When does a star of 10 + 2 relativistic bosons with masses 1 and 4 collapse?

In the 3D continuum, H = Σ √(pᵢ² + mᵢ²) − GΣ mᵢmⱼ/rᵢⱼ, with ħ = c = 1. The bosons are 10 of mass 1 (A) and 2 of mass 4 (B). Bound G*, the coupling beyond which H has no lower bound.

Final and intermediate bounds are rounded outwards (lower ones down, upper ones up), with each t rounded up. Gaps come from the printed bounds.

1. Sharing out the pairs. By Kato's inequality, √(p² + m²) ≥ |p| ≥ 2/(πr) about any point. Split each pair's attraction between its two ends, and call a particle's total its load. Then H ≥ 0 if G times every load is at most 2/π. In units of G, the strengths total 45 for AA, 16 for BB and 80 for AB.
Split evenly, each A carries (45 + 0.5·80)/10 = 8.5 and B carries (16 + 0.5·80)/2 = 28. So G* ≥ 2/(π·28) ≥ 0.02273.
If A takes 0.91 of AB, each A carries (45 + 0.91·80)/10 = 11.78 and B carries (16 + 0.09·80)/2 = 11.6. So G* ≥ 2/(π·11.78) ≥ 0.05404.

2. A collapsing state. √(p² + m²) ≤ |p| + m, and e^(−ar) has ⟨|p|⟩ = 8a/(3π). Clouds from e^(−ar) and e^(−br) have ⟨1/r₁₂⟩ = ab(a² + 3ab + b²)/(a + b)³, which is 5a/8 at a = b. Put A in e^(−2λr) and B in e^(−5λr). The kinetic energy is at most the rest mass plus 240λ/(3π). The attraction is Gλ times 45·5·2/8 + 16·5·5/8 + 80·2·5·(2² + 3·2·5 + 5²)/7³ ≥ 243.85. If that wins, ⟨H⟩ → −∞ as λ grows, so G* ≤ 240/(3π·243.85) ≤ 0.10443.

Result: 0.05404 ≤ G* ≤ 0.10443. Relative to the upper bound, 0.10443, the gaps are 78.2% (even split) and 48.3% (tuned split).

Below collapse, use √(p² + m²) ≥ t|p| + m√(1 − t²) with t ≥ πG·load/2, so that t|p| cancels each load. From above, ⟨√(p² + m²)⟩ ≤ √(⟨p²⟩ + m²). At G = 0.04, t = 0.741, 0.729 puts the lowest energy above 10·√(1 − 0.741²) + 8·√(1 − 0.729²) ≥ 12.191. Step 2's state at λ = 0.2 puts it below 10·√(0.4² + 1²) + 2·√(1² + 4²) − 0.04·0.2·243.85 ≤ 17.066, against the rest mass 18.

Second case. The bosons are 10 of mass 2 (A) and 2 of mass 3 (B).

1. Sharing out the pairs. In units of G, the strengths total 180 for AA, 9 for BB and 120 for AB.
Split evenly, each A carries (180 + 0.5·120)/10 = 24 and B carries (9 + 0.5·120)/2 = 34.5. So G* ≥ 2/(π·34.5) ≥ 0.01845.
If A takes 0.65 of AB, each A carries (180 + 0.65·120)/10 = 25.8 and B carries (9 + 0.35·120)/2 = 25.5. So G* ≥ 2/(π·25.8) ≥ 0.02467.

2. A collapsing state. Put A in e^(−3λr) and B in e^(−4λr). The kinetic energy is at most the rest mass plus 304λ/(3π). The attraction is Gλ times 180·5·3/8 + 9·5·4/8 + 120·3·4·(3² + 3·3·4 + 4²)/7³ ≥ 616.09. If that wins, ⟨H⟩ → −∞ as λ grows, so G* ≤ 304/(3π·616.09) ≤ 0.05236.

Result: 0.02467 ≤ G* ≤ 0.05236. Relative to the upper bound, 0.05236, the gaps are 64.8% (even split) and 52.9% (tuned split).

At G = 0.01, t = 0.406, 0.401 puts the lowest energy above 20·√(1 − 0.406²) + 6·√(1 − 0.401²) ≥ 23.773. Step 2's state at λ = 0.11 puts it below 10·√(0.33² + 2²) + 2·√(0.44² + 3²) − 0.01·0.11·616.09 ≤ 25.657, against the rest mass 26.

Third case. The bosons are 10 of mass 3 (A) and 2 of mass 10 (B).

1. Sharing out the pairs. In units of G, the strengths total 405 for AA, 100 for BB and 600 for AB.
Split evenly, each A carries (405 + 0.5·600)/10 = 70.5 and B carries (100 + 0.5·600)/2 = 200. So G* ≥ 2/(π·200) ≥ 0.00318.
If A takes 0.86 of AB, each A carries (405 + 0.86·600)/10 = 92.1 and B carries (100 + 0.14·600)/2 = 92. So G* ≥ 2/(π·92.1) ≥ 0.00691.

2. A collapsing state. Put A in e^(−λr) and B in e^(−2λr). The kinetic energy is at most the rest mass plus 112λ/(3π). The attraction is Gλ times 405·5·1/8 + 100·5·2/8 + 600·2·(1² + 3·2 + 2²)/3³ ≥ 867.01. If that wins, ⟨H⟩ → −∞ as λ grows, so G* ≤ 112/(3π·867.01) ≤ 0.01371.

Result: 0.00691 ≤ G* ≤ 0.01371. Relative to the upper bound, 0.01371, the gaps are 76.8% (even split) and 49.6% (tuned split).

At G = 0.005, t = 0.724, 0.723 puts the lowest energy above 30·√(1 − 0.724²) + 20·√(1 − 0.723²) ≥ 34.51. Step 2's state at λ = 1.1 puts it below 10·√(1.1² + 3²) + 2·√(2.2² + 10²) − 0.005·1.1·867.01 ≤ 47.67, against the rest mass 50.